10 + 8 unequal charges on the sphere S³ with the Coulomb repulsion 1/r

18 classical particles lie on the unit sphere in ℝ⁴: 10 of kind A with charge q = 1 and 8 of kind B with charge q = 6. A pair at chord distance r has the energy qq′ times 1/r. Enclose the lowest total energy E₀.

Bounds are rounded outwards (lower ones down, upper ones up). Unless stated otherwise, gaps come from the printed bounds.

With t = x·y = 1 − r²/2, two unit charges have f(t) = 1/(2 − 2t)^(1/2). The zonal polynomials of S³ are P₁ = t, P₂ = (4t² − 1)/3, P₃ = 2t³ − t, P₄ = (16t⁴ − 12t² + 1)/5, … By the addition theorem, Σ_ij z_i z_j P_k(t_ij) ≥ 0 for any weights z.

First take z = q. Then any h = Σ c_k P_k ≤ f with c₁, c₂, … ≥ 0 gives E₀ ≥ [3364c₀ − 298h(1)]/2, as Σq = 58 and Σq² = 298. That is the Delsarte–Yudin problem for M = 1682/149 ≈ 11.289 equal particles. If their low multipoles vanished, a particle's partners would have Σ t^j = M⟨t^j⟩ − 1, with the uniform average ⟨t^j⟩, that is −1, 1.8221, −1, 0.4111, … The best h of degree m touches f at the nodes t of their Gauss or Radau rule, with weights w, and proves 149 Σ w f. The table uses the unrounded t and w.
m | t (w) | f(t) | lower bound
1 | −0.097 (10.29) | 0.6751 | 1034.8
2 | −1 (1.76), 0.089 (8.53) | 0.5000, 0.7406 | 1072.4
3 | −0.672 (3.47), 0.195 (6.82) | 0.5469, 0.7879 | 1083.42

A single h touches f at the same t for all pairs, whatever their charges. Instead give pairs of the kinds a and b their own h_ab = c_ab + Σ G_k[a, b] P_k ≤ f. If the matrices G_k are positive semidefinite, each multipole term T_k = ½ Σ_ij q_i q_j G_k[a_i, a_j] P_k(t_ij) is nonnegative, and E is a constant plus Σ_pairs qq′(f − h_ab) + Σ T_k. A certificate of degree 4, checked in interval arithmetic, is
h_AA = 0.80159 + 0.5568 P₁ + 0.4061 P₂ + 0.2876 P₃ + 0.1367 P₄
h_AB = 0.78905 + 0.4769 P₁ + 0.2747 P₂ + 0.1193 P₃ + 0.0171 P₄
h_BB = 0.7684 + 0.4086 P₁ + 0.1859 P₂ + 0.0495 P₃ + 0.0022 P₄
The G_k pass an exact positivity test, with determinants 7.5×10⁻⁵, 3.4×10⁻⁵, 3.7×10⁻⁶, 8.3×10⁻⁶. The constant is qq′c_ab for each pair, less ½q² Σ_k G_k[a, a] for each particle:
E₀ ≥ 45 × 0.80159 + 480 × 0.78905 + 1008 × 0.7684 − 5 × 1.3872 − 144 × 0.6462 = 1089.37395.

Semidefinite programs give the best certificates. The middle columns are the dual optimum's nearest shell with at least 0.05 partners, as t (partners), and are uncertified.
degree | A around A | A around B | B around B | lower bound | seconds
1 | 0.054 (9) | −0.035 (10) | −0.133 (7) | 1035.8 | 0.07
2 | 0.329 (8.41) | 0.189 (7.78) | 0.023 (6) | 1074.4 | 0.1
4 | 0.667 (3.5) | 0.371 (5.71) | 0.072 (5.34) | 1089.40 | 0.2
5 | 0.685 (2.82) | 0.39 (5.59) | 0.066 (5.38) | 1089.86 | 0.2
9 | 0.698 (1.73) | 0.409 (5.68) | 0.068 (5.17) | 1090.402 | 0.4
16 | 0.698 (1.73) | 0.409 (5.68) | 0.068 (5.17) | 1090.402 | 0.6

The best of 800 numerical descents has its nearest pairs in these ranges (up to four in a row).
pairs | t (partners) | energy of all such pairs
A around A | 0.71 (0.4), 0.63 to 0.62 (1.2), 0.49 to 0.44 (0.6), 0.35 (0.8) | 35.6331
A around B | 0.5 to 0.39 (5), −0.26 (0.25), −0.34 (0.25), −0.4 to −0.47 (1.5) | 367.2800
B around B | 0.14 to −0.02 (4.75), −0.12 (0.5), −0.26 (0.5), −0.36 (0.25) | 688.4831
So 1090.402 ≤ E₀ ≤ 1091.397. Relative to the correlation energy (the 209.9 saved over random positions), the gap is 3.8% with a single h of degree 3, and with matrices 26% at degree 1, 8.1% at 2, 0.95% at 4, 0.73% at 5, 0.47% at 9 and 0.47% at 16.

From unrounded values, the last gap comes from f − h on BB pairs (32%), T₅ (20%), f − h on AB pairs (17%), f − h on AA pairs (9%) and other terms, each no larger (22% in all). In the degree-16 certificate, the top eigenvectors of G₁, G₂, …, times the charges, weight a B 5.02, 3.84, 2.31, 0.65, −0.64, −1.57 times as much as an A, against the charge ratio 6.